Energy bounds for the spin-1 Heisenberg chain with period-doubling bonds

An infinite chain has spins Sₙ of length 1 (ħ = 1). A bond of type A adds 0.25 Sₙ·Sₙ₊₁ to H, and one of type B adds Sₙ·Sₙ₊₁. The letters are those of the infinite word that A → AB, B → AA generates. Bound the ground-state energy per site, e.

Bounds are rounded outwards (lower ones down, upper ones up). Gaps come from the printed bounds.

The word begins ABAAABABABAAABAAABAAABAB. The letter counts transform by [[1, 2], [1, 0]], with leading eigenvalue 2, so A and B have frequencies 2/3 and 1/3. Counting longer words in the substituted ones gives theirs likewise. Share each term equally among the windows of three spins that hold it. H is the sum of the windows' operators, so e is at least the mean of their lowest levels.

bonds | frequency | operator | lowest level
AA | 1/3 | 0.125 S₁·S₂ + 0.125 S₂·S₃ | −0.375
AB | 1/3 | 0.125 S₁·S₂ + 0.5 S₂·S₃ | −1.04373
BA | 1/3 | 0.5 S₁·S₂ + 0.125 S₂·S₃ | −1.04373

So e ≥ −0.8209.

On four spins equal shares give −0.8329. Shares may depend on the word, if they still add up along the chain. These optimized and rounded ones do better:

bonds | frequency | operator | lowest level
AAA | 1/6 | 0.05 S₁·S₂ + 0.15 S₂·S₃ + 0.05 S₃·S₄ | −0.3792
AAB | 1/6 | 0.05 S₁·S₂ + 0.2 S₂·S₃ + 0.5 S₃·S₄ | −1.1992
ABA | 1/3 | 0 | 0
BAA | 1/6 | 0.5 S₁·S₂ + 0.2 S₂·S₃ + 0.05 S₃·S₄ | −1.1992
BAB | 1/6 | 0.5 S₁·S₂ + 0.25 S₂·S₃ + 0.5 S₃·S₄ | −2.0875

So e ≥ −0.8109.

On five spins equal shares give −0.8043. These optimized and rounded ones do better:

bonds | frequency | operator | lowest level
AAAB | 1/6 | 0 | 0
AABA | 1/6 | 0.12 S₁·S₂ + 0.16 S₂·S₃ + 0.5 S₃·S₄ + 0.07 S₄·S₅ | −1.3205
ABAA | 1/6 | 0.08 S₁·S₂ + 0.5 S₂·S₃ + 0.18 S₃·S₄ + 0.11 S₄·S₅ | −1.3272
ABAB | 1/6 | 0.08 S₁·S₂ + 0.44 S₂·S₃ + 0.06 S₃·S₄ + 0.06 S₄·S₅ | −1.0354
BAAA | 1/6 | 0.02 S₃·S₄ + 0.01 S₄·S₅ | −(2 + √7)/100 ≈ −0.0465
BABA | 1/6 | 0.06 S₁·S₂ + 0.04 S₂·S₃ + 0.44 S₃·S₄ + 0.07 S₄·S₅ | −1.0217

So e ≥ −0.7919.

From above, cut the chain into blocks in symmetrized ground states, so that cut bonds average to zero. For example, open blocks have ground energies −0.500 for A, −2.000 for B, −1.161 for AAA, −2.570 for AAB, −2.323 for ABA and −4.044 for BAB. Optimized cuts give e ≤ −0.749 for blocks of up to 2 spins, −0.765 for 4, −0.770 for 6, −0.774 for 8 and −0.775 for 10. With up to six, the main blocks are BAAAB (36% of the spins), AABAB (17%) and BABAA (17%). After 10 substitutions A and B become blocks of 1024 and 1024 spins that tile the chain with the frequencies of A and B. On them, matrix-product states of bond dimension 16 have energies of at most −800.27 and −800.27, so the mean energy over the mean length gives e ≤ −0.7815.

In the optimized lower bounds below, each window may pass to the next any operator on their common spins, which can beat the shares printed above. A gap is the distance to −0.7815, as a fraction of |e| ≈ 0.7815.

spins | words | equal shares | gap | optimized | gap | time
3 | 3 | −0.8209 | 5.0% | −0.8209 | 5.0% | 0.1 s
4 | 5 | −0.8329 | 6.6% | −0.810 | 3.6% | 0.3 s
5 | 6 | −0.8043 | 2.9% | −0.7905 | 1.2% | 0.6 s
6 | 8 | −0.808 | 3.4% | −0.7896 | 1.0% | 3 s

Hence −0.7896 ≤ e ≤ −0.7815. The lower bound comes from the optimized windows of six spins in this table, by a separate certificate that is not printed.